Choosing operators to bound an observable: 4 electrons in 6 orbitals of carbon disulfide

Carbon disulfide (CS₂, SMILES S=C=S, with its heavy atoms numbered from the left). Bond lengths in Å: S1–C, C–S3 1.55. We keep 4 electrons in 6 localized RHF/cc-pVDZ orbitals, and freeze the other 34. Filled in the mean field: 1 = π(S1–C), 2 = π(C–S3). Empty: 3 = π*(S1–C–S3), 4 = outer π(S1–C–S3), 5 = outer π′(S1–C–S3), 6 = outer σ(S1–C–S3). Outer orbitals lie beyond the valence shells.

Let a_p and b_p remove an up and a down electron from orbital p, and E_pq = a_p†a_q + b_p†b_q. Then H = Σ h_pq E_pq + ½ Σ (pq|rs) (E_pq E_rs − δ_qr E_ps) is defined by these rounded integrals, with h_pq = h_qp and (pq|rs) = (qp|rs) = (rs|pq). Any others are set to zero. That can drop small repulsion integrals, apart from their mean field, which we add to h. With that and the rounding, this H is only a model of the active space. Energies are in millihartree.
h11 = −1319, h22 = −1319, h33 = −1113, h44 = −549, h55 = −498, h66 = −489, h12 = −100, h13 = 77, h14 = −60, h15 = 50, h23 = 77, h24 = 60, h25 = 50, h35 = 35
(11|11) = 429, (11|22) = 227, (11|33) = 347, (11|44) = 329, (11|55) = 301, (11|66) = 327, (22|22) = 429, (22|33) = 347, (22|44) = 329, (22|55) = 301, (22|66) = 327, (33|33) = 434, (33|44) = 350, (33|55) = 338, (33|66) = 343, (44|44) = 351, (44|55) = 297, (44|66) = 328, (55|55) = 303, (55|66) = 298, (66|66) = 337
(12|12) = 14, (13|13) = 79, (14|14) = 41, (15|15) = 29, (16|16) = 42, (23|23) = 79, (24|24) = 41, (25|25) = 29, (26|26) = 42, (34|34) = 24, (35|35) = 46, (36|36) = 25, (56|56) = 11
(11|12) = 11, (11|13) = 37, (11|14) = 49, (11|15) = −50, (11|23) = −69, (11|34) = −30, (11|45) = −10, (22|12) = 11, (22|13) = −69, (22|23) = 37, (22|24) = −49, (22|25) = −50, (22|34) = 30, (22|45) = 10, (33|12) = 36, (33|13) = −66, (33|14) = 36, (33|15) = −45, (33|23) = −66, (33|24) = −36, (33|25) = −45, (33|35) = 52, (44|12) = 14, (44|13) = −22, (44|14) = 33, (44|15) = −31, (44|23) = −22, (44|24) = −33, (44|25) = −31, (55|12) = 20, (55|13) = −34, (55|14) = 26, (55|15) = −20, (55|23) = −34, (55|24) = −26, (55|25) = −20, (55|35) = 18, (66|12) = 10, (66|13) = −14, (66|14) = 27, (66|15) = −26, (66|23) = −14, (66|24) = −27, (66|25) = −26
(12|13) = −25, (12|14) = 10, (12|23) = −25, (12|24) = −10, (12|35) = 20, (13|14) = −12, (13|23) = 13, (13|24) = 18, (13|25) = 20, (13|34) = −16, (13|35) = −38, (14|23) = −18, (15|23) = 20, (15|35) = −10, (23|24) = 12, (23|34) = 16, (23|35) = −38, (25|35) = −10

E₀ is the lowest energy of this finite-basis H for 4 electrons with total spin 0. ⟨H⟩ is linear in the moments γ_pq = ⟨E_pq⟩ and Γ(pq|rs) = ⟨E_pq E_rs⟩ − δ_qr γ_ps, the spin-free one- and two-electron reduced density matrices (RDMs). As H is real, we can take the state to be real, with γ_pq = γ_qp and Γ(pq|rs) = Γ(rs|pq) = Γ(qp|sr). Minimizing ⟨H⟩ over all values of the moments that meet a chosen set of necessary conditions is a semidefinite program, and gives a lower bound (the variational 2-RDM method, or bootstrap).

Our operators are the excitations E_pq, the triplet excitations M_pq = √6 b_p†a_q, the singlet pairs S_pq = b_q a_p + b_p a_q, the triplet pairs T_pq = √6 a_q a_p, the hole pairs S† and T†, and c_p = √2 a_p and c†. The square roots only clear fractions. Averaging a state over all directions of its spin leaves γ and Γ unchanged, so we always do so, for trial states too. Then γ and Γ determine the averages of our operators' products. Normal ordering gives
⟨M_pq†M_rs⟩ = 3δ_pr γ_qs − Γ(qp|rs) − 2Γ(qs|rp)
⟨S_pq†S_rs⟩ = Γ(pr|qs) + Γ(ps|qr)
⟨T_pq†T_rs⟩ = Γ(pr|qs) − Γ(ps|qr)
For holes, add 2δ_pq w_rs + 2δ_rs w_pq − δ_ps w_rq − δ_rq w_ps to each Γ(pq|rs), where w = δ − γ.

The N-representability conditions that we impose are:
- Sum rules, two for the number of electrons and one for the total spin: Σ γ_pp = 4, Σ_r Γ(pq|rr) = 3γ_pq and Σ_r Γ(pr|rq) = 0.
- Box bounds: 0 ≤ γ_pp ≤ 2, 0 ≤ Γ(pp|qq) ≤ 4, and any other γ is within ±1 and Γ within ±2.
- ⟨A†A⟩ ≥ 0 for each single operator A above.
- The square O†O has ⟨O†O⟩ ≥ 0 for every real combination O of the operators in a chosen basis, so that their moment matrix ⟨A†B⟩ is positive semidefinite. It has a block for each type of operator, and the constant 1 counts as type E. Complete blocks give the P (S, T), Q (S†, T†) and G (E, M) conditions.

This H is small enough to diagonalize, so we do that first. To make a trial state, we take the main kets of the exact lowest state, and optimize and round their amplitudes. This trial state, which we don't normalize, gives an upper bound. In its kets, pq creates the singlet pair a_p†b_q† + a_q†b_p†, and pp creates a_p†b_p†.
ψ = 500|11 22⟩ − 53|11 33⟩ − 53|22 33⟩ − 12|11 23⟩ − 12|13 22⟩ + 11|12 35⟩ − 10|11 44⟩ − 10|11 66⟩ − 10|22 44⟩ − 10|22 66⟩ − 7|11 55⟩ − 7|13 24⟩ + 7|14 23⟩ − 7|22 55⟩ − 6|11 34⟩ + 6|22 34⟩ + 4|11 35⟩ + 4|22 35⟩ + 3|33 44⟩ + 2|14 33⟩ − 2|15 33⟩ − 2|24 33⟩ − 2|25 33⟩ + 2|33 55⟩ + 2|33 66⟩
Its energy is U ≈ −3564.210, and its correlation energy, counted from its first ket, is 26. The orbitals hold 1.97, 1.97, 0.05, 0.00, 0.00 and 0.00 electrons, each rounded separately. By the gap we mean U minus the lower bound, and by a gain or loss a rise or fall of the lower bound. We also solve with complete blocks beforehand, and use that bound and E₀ to judge our progress and decide when to stop.

We want to bound X = Γ(26|26) in the lowest state with this number and spin. It is twice the amplitude for moving a pair between orbitals 2 and 6, and is −0.040 in ψ. That lowest state has ⟨H⟩ ≤ U, so we add that to the conditions, and find the least and the greatest X that they allow. We start from 73 operators, and drop 21 that add little to the energy's bound. That gives this basis:
Block E: all but E16, E26, E36, E43, E45, E46, E54, E56, E61, E62, E63, E64, E65 and E66
Block M: all but M44, M45, M46, M53, M54, M64 and M66

We first find the interval that complete blocks allow, so that we can stop if ours gets nearly as narrow. At each step we look for single operators or groups of up to three that would rule out the solution at either end, and shortlist them by cheap estimates that use ψ. We try each candidate by solving for both ends again, and keep the one that narrows the interval most per operator. Those that we show or work through are picked afterwards: the winner, the best for each end and for the energy, and a sample that favours the better ones. We give each with the lowest eigenvalue that its block would have at each end's solution, and with what it would gain for the energy's own lower bound. The ends are rounded outwards, and their rises and falls follow from the rounded ends. Choices are made before rounding, and ties or very near ties are broken arbitrarily. Gains, losses and computed bounds follow from the rounded gaps, so a very small gain or loss shows as zero. Moments, matrix entries, weights and other diagnostics are each rounded from unrounded values, so they can disagree in the last digits, or show as zero when small. Numbers are computed in floating point unless they are called proved. Proved bounds are also rounded outwards, and the proof rounds U up. By the minimizer we mean the optimal moments, taken near their analytic centre if they aren't unique.

Step 1. Now −0.307 ≤ X ≤ 0.158, and the gap is 13.84. We try 18 candidates, and show 10.
The solution with the least X has Γ(26|26) = −0.31 (−0.04 in ψ; coefficient 42 in ⟨H⟩, counting every term with this moment), Γ(23|23) = −0.33 (−0.21 in ψ; coefficient 79 in ⟨H⟩), Γ(22|22) = 1.93, Γ(33|33) = 0.06, Γ(36|36) = −0.004 and Γ(66|66) = 0.05. For O = S66 + 0.9 S33 + 0.3 S22,
⟨O†O⟩ = 2Γ(66|66) + 1.62Γ(33|33) + 0.18Γ(22|22) + 3.6Γ(36|36) + 1.2Γ(26|26) + 1.08Γ(23|23) = 0.10 + 0.10 + 0.35 − 0.01 − 0.37 − 0.36 = −0.19, against 0.19 in ψ.
add | eigenvalue at the least X | at the greatest | rise of the least X | fall of the greatest | gain for the energy
E43 | −0.00070 | −0.0014 | 0.001 | 0.000 | 0.08
M45 | −0.00044 | −0.00084 | 0.000 | 0.000 | 0.01
M46 | −0.00029 | −0.00069 | 0.000 | 0.000 | 0.00
M64 | −0.044 | −0.0079 | 0.000 | 0.000 | 0.00
S11, S66 | −0.0056 | −0.020 | 0.001 | 0.001 | 0.07
S22, S33, S66 | −0.11 | −0.032 | 0.036 | 0.005 | 0.86
S11†, S22†, S33† | −0.093 | −0.091 | 0.024 | 0.022 | 2.26
S22†, S33† | 0.0057 | −0.024 | 0.000 | 0.004 | 0.69
S22†, S33†, S66† | −0.086 | −0.048 | 0.044 | 0.016 | 1.48
T46, T56 | −0.050 | −0.0082 | 0.000 | 0.000 | 0.00
We keep S22†, S33† and S66†.

Step 2. Now −0.263 ≤ X ≤ 0.142, and the gap is 12.36. We try 24 candidates, and show 10.
The solution with the least X has γ45 = −0.16 (0.00 in ψ; coefficient 0 in ⟨H⟩), γ44 = 0.01, γ55 = 0.01, Γ(44|55) = 0.01, Γ(45|54) = −0.01, Γ(45|55) = 0.00 and Γ(55|55) = 0.00. For O = M54 + M55,
⟨O†O⟩ = [3γ44 − 2Γ(44|55) − Γ(45|54)] + [3γ55 − 3Γ(55|55)] + 2[3γ45 − 3Γ(45|55)] = 0.02 + 0.03 − 0.96 = −0.91, against 0.020 in ψ.
add | at the least | at the greatest | rise | fall | energy
E45 | −0.32 | −0.044 | 0.000 | 0.000 | 0.00
M54 | −0.47 | −0.076 | 0.000 | 0.000 | 0.06
M64 | −0.94 | −0.17 | 0.000 | 0.000 | 0.00
S14, S15 | −0.16 | −0.028 | 0.000 | 0.000 | 0.00
S11† | −0.14 | −0.029 | 0.048 | 0.006 | 2.22
S11†, S44† | −0.17 | −0.060 | 0.048 | 0.021 | 2.43
S11†, S44†, S55† | −0.19 | −0.082 | 0.057 | 0.022 | 3.31
S13† | −0.010 | −0.0013 | 0.000 | 0.000 | 0.01
S34† | −0.0033 | −0.0018 | 0.000 | 0.000 | 0.00
T46, T56 | −1.0 | −0.19 | 0.000 | 0.000 | 0.00
We keep S11†, which puts a singlet pair into π(S1–C).

Step 3. Now −0.215 ≤ X ≤ 0.136, and the gap is 10.14. We try 24 candidates, and show 6.
The solution with the greatest X has Γ(25|25) = −0.10 (−0.03 in ψ; coefficient 29 in ⟨H⟩) and Γ(15|15) = −0.10 (−0.03 in ψ; coefficient 29 in ⟨H⟩). For A = S11†, B = S22†, C = S33† and D = S55†,
⟨A†A⟩ = 4 − 4γ11 + 2Γ(11|11) = 0.077
⟨A†B⟩ = 2Γ(12|12) = 0.040, ⟨B†B⟩ = 4 − 4γ22 + 2Γ(22|22) = 0.077
⟨A†C⟩ = 2Γ(13|13) = −0.474, ⟨B†C⟩ = 2Γ(23|23) = −0.476, ⟨C†C⟩ = 4 − 4γ33 + 2Γ(33|33) = 3.86
⟨A†D⟩ = 2Γ(15|15) = −0.21, ⟨B†D⟩ = 2Γ(25|25) = −0.21, ⟨C†D⟩ = 2Γ(35|35) = 0.00, ⟨D†D⟩ = 4 − 4γ55 + 2Γ(55|55) = 3.97
So O = A + B + 0.2C + 0.1D has ⟨O†O⟩ = −0.036, against 0.037 in ψ.
add | at the least | at the greatest | rise | fall | energy
E43 | −0.0082 | −0.0021 | 0.002 | 0.001 | 0.14
E45 | −0.030 | −0.0025 | 0.000 | 0.000 | 0.04
S23† | −0.00028 | −0.0025 | 0.000 | 0.000 | 0.02
S34† | −0.000010 | −0.0040 | 0.000 | 0.000 | 0.00
S44† | −0.026 | −0.028 | 0.000 | 0.015 | 0.21
S55† | −0.020 | −0.021 | 0.009 | 0.010 | 1.08
We keep S55†, which puts a singlet pair into outer π′(S1–C–S3).

Step 4. Now −0.206 ≤ X ≤ 0.126, and the gap is 9.06. We try 26 candidates, and show 7.
The solution with the least X has Γ(34|45) = −0.011 (0.000 in ψ; coefficient 0 in ⟨H⟩). For A = M35 and B = M44,
⟨A†A⟩ = 3γ55 − 2Γ(33|55) − Γ(35|53) = 0.000
⟨A†B⟩ = −2Γ(34|45) − Γ(35|44) = 0.021, ⟨B†B⟩ = 3γ44 − 3Γ(44|44) = 0.013
So O = A − 0.7B has ⟨O†O⟩ = −0.023, against 0.0065 in ψ.
add | at the least | at the greatest | rise | fall | energy
M44 | −0.023 | −0.0081 | 0.004 | 0.003 | 0.42
M45 | −0.0089 | −0.0042 | 0.002 | 0.001 | 0.10
M53 | −0.0068 | −0.00064 | 0.000 | 0.000 | 0.01
M66 | −0.035 | −0.016 | 0.004 | 0.003 | 0.42
S22, S33, S44 | −0.026 | −0.021 | 0.003 | 0.004 | 0.38
S12† | −0.000046 | −0.00025 | 0.000 | 0.000 | 0.00
S44† | −0.025 | −0.029 | 0.000 | 0.006 | 0.01
We keep M44, which flips the spin in outer π(S1–C–S3).

Step 5. Now −0.202 ≤ X ≤ 0.123, and the gap is 8.64. We try 23 candidates, and show 9.
The solution with the least X has Γ(45|66) = −0.08 (0.00 in ψ; coefficient 0 in ⟨H⟩), Γ(46|65) = 0.08 (0.00 in ψ; coefficient 0 in ⟨H⟩), Γ(44|66) = 0.01, Γ(46|64) = 0.00, Γ(55|66) = 0.00 and Γ(56|65) = 0.00. For O = T46 + T56,
⟨O†O⟩ = [Γ(44|66) − Γ(46|64)] + [Γ(55|66) − Γ(56|65)] + 2[Γ(45|66) − Γ(46|65)] = 0.01 + 0.00 − 0.32 = −0.31, against 0 in ψ.
add | at the least | at the greatest | rise | fall | energy
E45 | −0.037 | −0.0026 | 0.001 | 0.001 | 0.06
E54 | −0.035 | −0.00045 | 0.000 | 0.000 | 0.01
M54 | −0.066 | −0.0028 | 0.002 | 0.001 | 0.08
M64 | −0.15 | −0.0015 | 0.000 | 0.000 | 0.00
S22, S33, S66 | −0.078 | −0.0085 | 0.011 | 0.004 | 0.67
S24† | −0.000021 | −0.00034 | 0.000 | 0.000 | 0.00
S25† | −0.00036 | −0.00017 | 0.001 | 0.000 | 0.01
S44† | −0.026 | −0.028 | 0.000 | 0.007 | 0.02
T46, T56 | −0.15 | −0.0010 | 0.000 | 0.000 | 0.00
We keep S44†, which puts a singlet pair into outer π(S1–C–S3).

Step 6. Now −0.202 ≤ X ≤ 0.116, and the gap is 8.62. We try 25 candidates, and show 10.
The solution with the greatest X has Γ(45|45) = 1.99 (0.00 in ψ; coefficient 0 in ⟨H⟩), γ44 = 0.01, γ55 = 0.01, Γ(44|55) = 0.01 and Γ(45|54) = −0.01. For O = M45 + M54,
⟨O†O⟩ = [3γ55 − 2Γ(44|55) − Γ(45|54)] + [3γ44 − 2Γ(44|55) − Γ(45|54)] − 6Γ(45|45) = 0.02 + 0.02 − 11.94 = −11.90, against less than 0.1 in ψ.
add | at the least | at the greatest | rise | fall | energy
E45, E54 | −0.49 | −2.0 | 0.001 | 0.015 | 0.38
E46, E64 | −1.1 | 0 | 0.005 | 0.000 | 0.55
M45, M54 | −1.5 | −6.0 | 0.003 | 0.017 | 0.51
M46 | −0.043 | −0.0018 | 0.000 | 0.000 | 0.00
M53 | −0.0046 | −0.00041 | 0.001 | 0.000 | 0.02
M64 | −0.15 | −0.0045 | 0.000 | 0.000 | 0.00
S11, S33, S66 | −0.060 | −0.035 | 0.005 | 0.011 | 0.70
S44, S55, S66 | −2.5 | −4.0 | 0.015 | 0.014 | 1.76
S44, S66 | −2.3 | 0.0017 | 0.005 | 0.000 | 0.55
S15† | −0.00054 | −0.0012 | 0.001 | 0.000 | 0.01
We keep M45 and M54.

Step 7. Now −0.199 ≤ X ≤ 0.099, and the gap is 8.11. We try 22 candidates, and show 7.
The solution with the least X has Γ(46|46) = 1.37 (0.00 in ψ; coefficient 0 in ⟨H⟩), γ44 = 0.01, γ66 = 0.02, Γ(44|66) = 0.01 and Γ(46|64) = 0.00. For O = M46 + M64,
⟨O†O⟩ = [3γ66 − 2Γ(44|66) − Γ(46|64)] + [3γ44 − 2Γ(44|66) − Γ(46|64)] − 6Γ(46|46) = 0.04 + 0.01 − 8.22 = −8.17, against 0.01 in ψ.
add | at the least | at the greatest | rise | fall | energy
E46, E64 | −1.4 | −0.032 | 0.016 | 0.000 | 1.56
M46, M64 | −4.1 | −0.10 | 0.017 | 0.001 | 1.60
S11, S33, S66 | −0.064 | −0.031 | 0.005 | 0.013 | 0.79
S22, S44 | −0.012 | −0.0049 | 0.002 | 0.003 | 0.21
S44, S66 | −2.7 | −0.069 | 0.016 | 0.000 | 1.57
S23† | −0.00012 | −0.0015 | 0.000 | 0.001 | 0.01
S25† | −0.00022 | −0.000086 | 0.000 | 0.000 | 0.01
We keep M46 and M64.

Step 8. Now −0.182 ≤ X ≤ 0.098, and the gap is 6.51. We try 21 candidates, and show 6.
The solution with the least X has Γ(26|26) = −0.18 (−0.04 in ψ; coefficient 42 in ⟨H⟩), Γ(36|36) = −0.025 (0.008 in ψ; coefficient 25 in ⟨H⟩), Γ(22|22) = 1.94, Γ(23|23) = −0.20, Γ(33|33) = 0.05 and Γ(66|66) = 0.011. For O = S66 + 0.6 S33 + 0.2 S22,
⟨O†O⟩ = 2Γ(66|66) + 0.72Γ(33|33) + 0.08Γ(22|22) + 2.4Γ(36|36) + 0.8Γ(26|26) + 0.48Γ(23|23) = 0.022 + 0.036 + 0.155 − 0.060 − 0.144 − 0.096 = −0.087, against 0.081 in ψ.
add | at the least | at the greatest | rise | fall | energy
E45 | −0.0034 | −0.0023 | 0.001 | 0.001 | 0.11
M53 | −0.0017 | −0.0016 | 0.000 | 0.000 | 0.02
S11, S33, S66 | −0.049 | −0.031 | 0.004 | 0.012 | 0.60
S11, S44, S55 | −0.016 | −0.014 | 0.005 | 0.008 | 0.43
S22, S33, S66 | −0.068 | −0.0043 | 0.010 | 0.004 | 0.60
S23† | −0.000078 | −0.0014 | 0.000 | 0.000 | 0.02
We keep S11, S33 and S66.

Step 9. Now −0.178 ≤ X ≤ 0.086, and the gap is 5.91. We try 24 candidates, and show 6.
The solution with the greatest X has Γ(24|24) = −0.081 (−0.04 in ψ; coefficient 41 in ⟨H⟩), Γ(34|34) = −0.002 (0.008 in ψ; coefficient 24 in ⟨H⟩), Γ(22|22) = 1.96, Γ(23|23) = −0.22, Γ(33|33) = 0.050 and Γ(44|44) = 0.0016. For O = S44 + 0.3 S33 + 0.08 S22,
⟨O†O⟩ = 2Γ(44|44) + 0.18Γ(33|33) + 0.0128Γ(22|22) + 1.2Γ(34|34) + 0.32Γ(24|24) + 0.096Γ(23|23) = 0.0032 + 0.0090 + 0.0251 − 0.0024 − 0.0259 − 0.0211 = −0.0121, against 0.014 in ψ.
add | at the least | at the greatest | rise | fall | energy
E43 | −0.0024 | −0.0010 | 0.000 | 0.000 | 0.02
S22 | −0.063 | −0.018 | 0.023 | 0.020 | 1.21
S22, S44 | −0.081 | −0.042 | 0.034 | 0.033 | 2.20
S34 | −0.0028 | −0.000069 | 0.000 | 0.000 | 0.00
S35† | −0.0031 | −0.0017 | 0.002 | 0.002 | 0.15
T13, T24, T25 | −0.010 | −0.0055 | 0.004 | 0.004 | 0.23
We keep S22, which takes a singlet pair from π(C–S3).

Step 10. Now −0.155 ≤ X ≤ 0.066, and the gap is 4.70. We try 23 candidates, and show 6.
The solution with the greatest X has Γ(34|34) = −0.002 (0.008 in ψ; coefficient 24 in ⟨H⟩), Γ(14|14) = −0.08 (−0.04 in ψ; coefficient 41 in ⟨H⟩), Γ(24|24) = −0.08 (−0.04 in ψ; coefficient 41 in ⟨H⟩), Γ(11|11) = 1.96, Γ(12|12) = 0.03, Γ(13|13) = −0.21, Γ(22|22) = 1.96, Γ(23|23) = −0.22, Γ(33|33) = 0.051 and Γ(44|44) = 0.002. For O = S44 + 0.8 S33 + 0.1 S11 + 0.1 S22,
⟨O†O⟩ = 2Γ(44|44) + 1.28Γ(33|33) + 0.02Γ(11|11) + 0.02Γ(22|22) + 3.2Γ(34|34) + 0.4Γ(14|14) + 0.4Γ(24|24) + 0.32Γ(13|13) + 0.32Γ(23|23) + 0.04Γ(12|12) = 0.148 (diagonal) − 0.207 (cross terms) = −0.059, against 0.0015 in ψ.
add | at the least | at the greatest | rise | fall | energy
S25 | −0.0014 | −0.0014 | 0.000 | 0.000 | 0.00
S44 | −0.040 | −0.041 | 0.011 | 0.013 | 0.99
S55 | −0.037 | −0.029 | 0.005 | 0.006 | 0.40
S35† | −0.0023 | −0.0020 | 0.001 | 0.002 | 0.12
T13, T25 | −0.0054 | −0.0044 | 0.002 | 0.002 | 0.14
T16, T26 | −0.0058 | −0.0054 | 0.002 | 0.002 | 0.13
We keep S44, which takes a singlet pair from outer π(S1–C–S3).

We have added 16 operators. We stop here to keep the program small. A greedy search for the energy's bound, in which we allow larger groups, would have added E45, M44, M45, M54, S11, S22, S33, S44, S55, S66, S11†, S22†, S33†, S44†, S55† and S66† instead.
basis | least X | greatest X | energy's gap
chosen for X | −0.144 | 0.053 | 3.71
chosen for the energy | −0.131 | 0.036 | 2.671
complete | −0.088 | 0.001 | 0.835

For a proof, we bound H + fX from below with our basis, where 1/|f| is about the multiplier of the energy condition at each end. The certificates, rounded to rational numbers and verified in exact arithmetic, prove that in every state with this number and spin:
⟨H⟩ + 81X ≥ −3575.85, so ⟨H⟩ ≤ −3564.20 gives X ≥ −0.144.
⟨H⟩ − 73X ≥ −3568.03, so ⟨H⟩ ≤ −3564.20 gives X ≤ 0.053.
So we have proved −0.144 ≤ X ≤ 0.053 in the lowest state of this H with this number and spin. The exact state from our earlier diagonalization has X ≈ −0.041.